Stability against breakup of an exciton on a neutral donor with hole mass 1 and electron masses 3 and 1 in a plane

Four point charges move in a continuous plane, with H = Σ pᵢ²/2mᵢ + Σᵢ<ⱼ qᵢqⱼ/rᵢⱼ and ħ = 1. Particles 1 to 4 have charges +1, −1, +1, −1 and masses ∞, 3, 1, 1. E is the bottom of the spectrum. Labels such as 12 name groups of particles. Is there a bound state, and by how much?

All bounds are rounded outwards (lower ones down, upper ones up), with T and the required −V rounded up. Percentages come from the printed numbers and, except the first trial function's, are rounded down.

By the HVZ theorem the continuum starts at the lowest breakup into two fragments. A trial energy proves binding only against lower bounds on those. A fragment with no attraction counts as 0, and a pair with attraction −g/r and ν = 1/mᵢ + 1/mⱼ has −2g²/ν. Triples are bounded below by a verified local energy (Barta) or by their pairs. Upper bounds come from Gaussians or from their own breakups. Rounded outwards:
12: g = 1, ν = 1/3, energy −6
14: g = 1, ν = 1, energy −2
23: g = 1, ν = 4/3, energy −1.5
34: g = 1, ν = 2, energy −1
123: [−6.0153, −6.0000], not shown to be below its pair 12
124: [−6.0151, −6.0000], not shown to be below its pair 12
134: [−2.0113, −2.0045], at least 0.22% below its pair 14
234: [−1.5285, −1.5201], at least 1.3% below its pair 23

The breakups are:
fragments | their charges | energy
12 + 34 | 0, 0 | −7
124 + 3 | −1, +1 | [−6.0151, −6.0000]
123 + 4 | +1, −1 | [−6.0153, −6.0000]
14 + 23 | 0, 0 | −3.5
134 + 2 | +1, −1 | [−2.0113, −2.0045]
234 + 1 | −1, +1 | [−1.5285, −1.5201]
13 + 24 | +2, −2 | 0
The lowest is 12 + 34.

A first trial function is exp(−Σ aᵢⱼrᵢⱼ²), with a₁₂ = 14, a₁₄ = 0.011, a₂₃ = 0.0060, a₃₄ = 0.39 and the rest zero. Its kinetic energy is Σaν ≈ (14 × 1/3 + 0.011 × 1 + 0.0060 × 4/3 + 0.39 × 2) ≈ 5.47. Each ⟨1/r⟩ is √(2π/Ω), where Ω is the pair's resistance in a network of conductances aᵢⱼ: Ω₁₂ = 0.07141, Ω₁₃ = 59.90, Ω₁₄ = 59.15, Ω₂₃ = 59.92, Ω₂₄ = 59.17, Ω₃₄ = 2.539. The potential energy is −9.380 + 0.3239 − 0.3259 − 0.3238 + 0.3259 − 1.573 ≈ −10.95. The total, about −5.48, is 22% short of −7.0000.

Sums of such Gaussians, with every aᵢⱼ locally optimized as a random search adds terms, under a growing cap on their widths, give in ball arithmetic the upper bounds U. Margins are relative, and rounded down.
Gaussians | U | margin below −7.0000 | seconds
1 | −5.49 | −21.6% | 0.07
3 | −6.69 | −4.43% | 0.2
8 | −6.96 | −0.572% | 0.7
20 | −6.9965 | −0.0500% | 1.7
60 | −7.0007 | 0.0100% | 3.6
200 | −7.0027 | 0.0385% | 13

U first passes −7.0000 with 60 Gaussians. The system is bound, by at least 0.00270. A separate splitting of H into triples gives E ≥ −7.289, so the binding energy is at most 0.289.

In the last trial state (⟨1/r⟩ is rounded so as to raise the energy, and ⟨r⟩ is uncertified):
pairs | qᵢqⱼ | ⟨1/r⟩ | ⟨r⟩ | ⟨r⟩ of the pair alone
12 | −1 | 11.969 | 0.167 | 0.167
13 | +1 | 0.40763 | 5.81 | –
14 | −1 | 0.44083 | 5.81 | 0.500
23 | −1 | 0.42141 | 5.82 | 0.667
24 | +1 | 0.41790 | 5.81 | –
34 | −1 | 1.9995 | 0.999 | 1.00
Its potential energy is thus V ≤ −14.005, and its kinetic energy is found to be T ≤ 17.926/m₂ + 0.51115/m₃ + 0.51647/m₄. For other masses the same state, best dilated, gives E ≤ −V²/(4T). That proves binding if it's below each breakup whose fragments don't have opposite charges, since a 1/r tail binds any that do. For example:
change | T | E ≤ | those breakups ≥ | verdict
m₂ × 0.5 | 12.979 | −3.778 | −4.000 (12 + 34) | undecided
m₂ × 0.9 | 7.6669 | −6.395 | −6.400 (12 + 34) | undecided
m₂ × 1.1 | 6.4598 | −7.590 | −7.600 (12 + 34) | undecided
m₂ × 2 | 4.0153 | −12.212 | −13.000 (12 + 34) | undecided
m₃ × 0.5 | 7.5142 | −6.525 | −6.667 (12 + 34) | undecided
m₃ × 0.9 | 7.0598 | −6.945 | −6.948 (12 + 34) | undecided
m₃ × 1.1 | 6.9565 | −7.048 | −7.048 (12 + 34) | undecided
m₃ × 2 | 6.7474 | −7.267 | −7.334 (12 + 34) | undecided
m₄ × 0.5 | 7.5195 | −6.521 | −6.667 (12 + 34) | undecided
m₄ × 0.9 | 7.0604 | −6.945 | −6.948 (12 + 34) | undecided
m₄ × 1.1 | 6.9561 | −7.049 | −7.048 (12 + 34) | bound
m₄ × 2 | 6.7448 | −7.270 | −7.334 (12 + 34) | undecided
At the original masses it's enough that −V ≥ 14.003 > √(4 × 7.0030 × 7.0000). The repulsions add up to at most 0.8256 and can only raise thresholds, so they could all be 0.24% stronger.